Certifying the spin gap of a C₁₂H₁₀ non-Kekulé diradical with two pentagons in the Hubbard model

The molecule is C₁₂H₁₀, with the SMILES [CH2]C1=CC(=C2C=CC=C2)C=C1[CH2]. Its 12 carbons, numbered in that order, have one π orbital each, and the 13 bonds are 1–2–…–9, 10–11–12, 2–11, 4–10 and 5–9. The Hamiltonian is H = −t Σ hᵢⱼ + U Σ nᵢ↑nᵢ↓, where hᵢⱼ = Σσ (c†ᵢσ cⱼσ + h.c.) hops along a bond. Here t = 1 and U = 2, so energies are in units of t.

For 12 π electrons in this finite lattice model, E(S) is the lowest energy with total spin S. Which spin lies lowest, and by how much?

Bounds are rounded outwards (lower ones down, upper ones up). Gaps and ratios come from the rounded numbers.

The Hückel levels are −2.3738, −2, −1.2257, −1, −0.6180, −0.4348, 0, 0.5456, 1.3629, 1.6180, 2 and 2.1257, so 12 free electrons close a shell below a gap of 0.4348. Atom by atom, the frontier orbitals are (0.24, 0.10, −0.29, −0.23, 0.49, 0.22, −0.39, −0.39, 0.22, −0.29, 0.10, 0.24) at −0.4348 and (0.50, 0, −0.50, 0, 0, 0, 0, 0, 0, 0.50, 0, −0.50) at 0. The odd ring on atoms 2, 3, 4, 10 and 11 puts the graph outside Lieb's theorem. The table has the first four of the seven possible spins.

S | multiplets | free electrons | E(S) ≤ (Lanczos vector)
0 | 226,512 | −15.30 | −9.9743
1 | 382,239 | −14.87 | −9.9586
2 | 196,625 | −13.71 | −9.1215
3 | 44,044 | −11.34 | −7.6332

The trial states suggest Δ = E(1) − E(0) ≈ 0.0157, but a positive lower bound on Δ needs a lower bound on E(1) above −9.9743. We minimize ⟨H⟩ over moments for which ⟨A†B⟩ is a positive semidefinite matrix, and verify the dual solution in interval arithmetic. The sector enters as ⟨A†Z⟩ = 0 for Z = Σnᵢ − 12 and the total Sᶻ − S and S⁺, which annihilate a multiplet's top state. Moments are averaged over the four permutations of the atoms that preserve H. Rung 0 draws A and B from 1, cᵢσ, nᵢ, nᵢ↑nᵢ↓, cᵢ↑cᵢ↓ and the spins Sᵢ, and each later rung adds a family, all together with adjoints, spin-rotated images and i ↔ j.

rung | added | moments | seconds | E(0) ≥ | E(1) ≥ | Δ ≥ | Δ ≤
0 | – | 219 and 396 | 0.4 | −14.7822 | −14.7579 | −4.7836 | 4.8236
1 | nᵢ↓cᵢ↑ on the 12 atoms | 304 and 566 | 0.6 | −10.9274 | −10.6251 | −0.6508 | 0.9688
2 | Sᶻᵢcⱼ↑ + S⁻ᵢcⱼ↓ on the 13 bonds | 624 and 1232 | 2.4 | −10.4207 | −10.2606 | −0.2863 | 0.4621
3 | Sᶻᵢcₖ↑ + S⁻ᵢcₖ↓ on the 18 pairs i, k two bonds apart | 1348 and 2849 | 20 | −10.2218 | −10.1284 | −0.1541 | 0.2632
4 | nᵢcⱼ↑ on the 13 bonds | 2053 and 4309 | 62 | −10.2113 | −10.1132 | −0.1389 | 0.2527

No rung proves Δ > 0: the last leaves 0.1546 between the bounds on E(1), which is 9.8 times the expected gap. The differences of each rung's two lower bounds, 0.3023, 0.1601, 0.0934 and 0.0981 from rung 1 on, are only estimates. At rung 2, a rotation-invariant mixture with only ⟨S²⟩ ≥ 2 has 624 moments and gives E(1) ≥ −10.4291, a loss of 0.1685. Keeping Sᶻ = 1 but dropping the condition on S⁺ gives −10.2621, a loss of 0.0015.

Some uncertified moments at rung 4, beside the symmetry-averaged trial states', are:

moment | S = 0, optimum | S = 0, trial | S = 1, optimum | S = 1, trial
⟨Sᶻ₁⟩ | 0.000 | 0.000 | 0.171 | 0.178
⟨Sᶻ₂⟩ | 0.000 | 0.000 | −0.027 | −0.045
⟨Sᶻ₃⟩ | 0.000 | 0.000 | 0.195 | 0.225
⟨Sᶻ₄⟩ | 0.000 | 0.000 | −0.024 | −0.052
⟨Sᶻ₅⟩ | 0.000 | 0.000 | 0.113 | 0.177
⟨Sᶻ₆⟩ | 0.000 | 0.000 | 0.038 | −0.016
⟨Sᶻ₇⟩ | 0.000 | 0.000 | 0.079 | 0.095
⟨h₁₂⟩ | 1.359 | 1.368 | 1.342 | 1.391
⟨h₂₃⟩ | 1.012 | 1.019 | 1.022 | 1.009
⟨h₂,₁₁⟩ | 0.710 | 0.692 | 0.692 | 0.648
⟨h₃₄⟩ | 1.049 | 1.016 | 1.026 | 1.017
⟨h₄₅⟩ | 0.966 | 1.018 | 0.982 | 1.015
⟨h₅₆⟩ | 0.967 | 1.002 | 0.923 | 0.859
⟨h₆₇⟩ | 1.305 | 1.383 | 1.323 | 1.484
⟨h₇₈⟩ | 1.007 | 1.065 | 0.941 | 0.784
electrons per orbital at −0.6180 | 1.737 | 1.936 | 1.717 | 1.903
electrons per orbital at −0.4348 | 1.423 | 1.675 | 1.187 | 1.001
electrons per orbital at 0.0000 | 0.729 | 0.289 | 0.954 | 0.997
electrons per orbital at 0.5456 | 0.157 | 0.164 | 0.183 | 0.140

For other values of U the first rungs give these lower bounds on Δ.

U | E(0) ≤ | E(1) ≤ | difference | rung 1 | rung 2
1 | −12.413 | −12.191 | 0.222 | −0.008 | 0.112
4 | −6.750 | −6.815 | −0.065 | −1.307 | −0.625
8 | −3.860 | −3.887 | −0.027 | −1.293 | −0.546
16 | −2.010 | −2.022 | −0.012 | −0.838 | −0.305